Sturm sequences for a spin-1 condensate of six atoms

Three boson modes hold 6 atoms with n₊ = n₋, and H = Un₀n₊ + δn₊ + g(a₊†a₋†a₀² + h.c.). Enclose the two lowest levels E₀ and E₁ for
  (a) U = 2, δ = 4, g = 3
  (b) U = 1, δ = 2, g = 1
  (c) U = −1, δ = −3, g = 1
  (d) U = −1, δ = −6, g = 2

Bounds are rounded outwards (lower ones down, upper ones up), and square roots are rounded up. Percentages come from the rounded numbers as printed, and are rounded up.

(a) In the states with n₊ = k, for k = 0 to 3, H is tridiagonal, and the squared element from k to k + 1 is cₖ = g²(k + 1)²(6 − 2k)(5 − 2k). The diagonal is d = (0, 12, 16, 12), and c = (270, 432, 162). With √c ≤ (16.5, 20.8, 12.8), Gershgorin gives E₀ ≥ −25.3. Gaussian elimination writes H − E as a sum of squares, weighted by the pivots q₀ = d₀ − E and qₖ₊₁ = dₖ₊₁ − E − cₖ/qₖ. By Sylvester's law of inertia, as many are negative as there are levels below E. They are exact fractions, shown rounded:
E | pivots (rounded) | levels below E
−18.1 | 18.10, 15.18, 5.65, 1.41 | 0
−18 | 18.00, 15.00, 5.20, −1.15 | 1
0.6 | −0.60, 461.40, 14.46, 0.20 | 1
0.7 | −0.70, 397.01, 14.21, −0.10 | 2
So −18.1 < E₀ < −18 and 0.6 < E₁ < 0.7. E₁ − E₀ is 18.7 to within 0.6%.

(b) The diagonal is d = (0, 6, 8, 6), and c = (30, 48, 18). With √c ≤ (5.5, 7, 4.3), Gershgorin gives E₀ ≥ −6.5.
E | pivots (rounded) | levels below E
−4.8 | 4.80, 4.55, 2.25, 2.80 | 0
−4.7 | 4.70, 4.32, 1.58, −0.68 | 1
1.6 | −1.60, 23.15, 4.33, 0.24 | 1
1.7 | −1.70, 21.95, 4.11, −0.08 | 2
So −4.8 < E₀ < −4.7 and 1.6 < E₁ < 1.7. E₁ − E₀ is 6.4 to within 1.6%.

(c) The diagonal is d = (0, −7, −10, −9), and c = (30, 48, 18). With √c ≤ (5.5, 7, 4.3), Gershgorin gives E₀ ≥ −21.3.
E | pivots (rounded) | levels below E
−17.6 | 17.60, 8.90, 2.20, 0.43 | 0
−17.5 | 17.50, 8.79, 2.04, −0.34 | 1
−9.4 | 9.40, −0.79, 60.05, 0.10 | 1
−9.3 | 9.30, −0.93, 51.15, −0.05 | 2
So −17.6 < E₀ < −17.5 and −9.4 < E₁ < −9.3. E₁ − E₀ is 8.2 to within 1.3%.

(d) The diagonal is d = (0, −10, −16, −18), and c = (120, 192, 72). With √c ≤ (11, 13.9, 8.5), Gershgorin gives E₀ ≥ −38.4.
E | pivots (rounded) | levels below E
−31.9 | 31.90, 18.14, 5.31, 0.35 | 0
−31.8 | 31.80, 18.03, 5.15, −0.18 | 1
−17.7 | 17.70, 0.92, −206.92, 0.05 | 1
−17.6 | 17.60, 0.78, −243.98, −0.10 | 2
So −31.9 < E₀ < −31.8 and −17.7 < E₁ < −17.6. E₁ − E₀ is 14.2 to within 0.8%.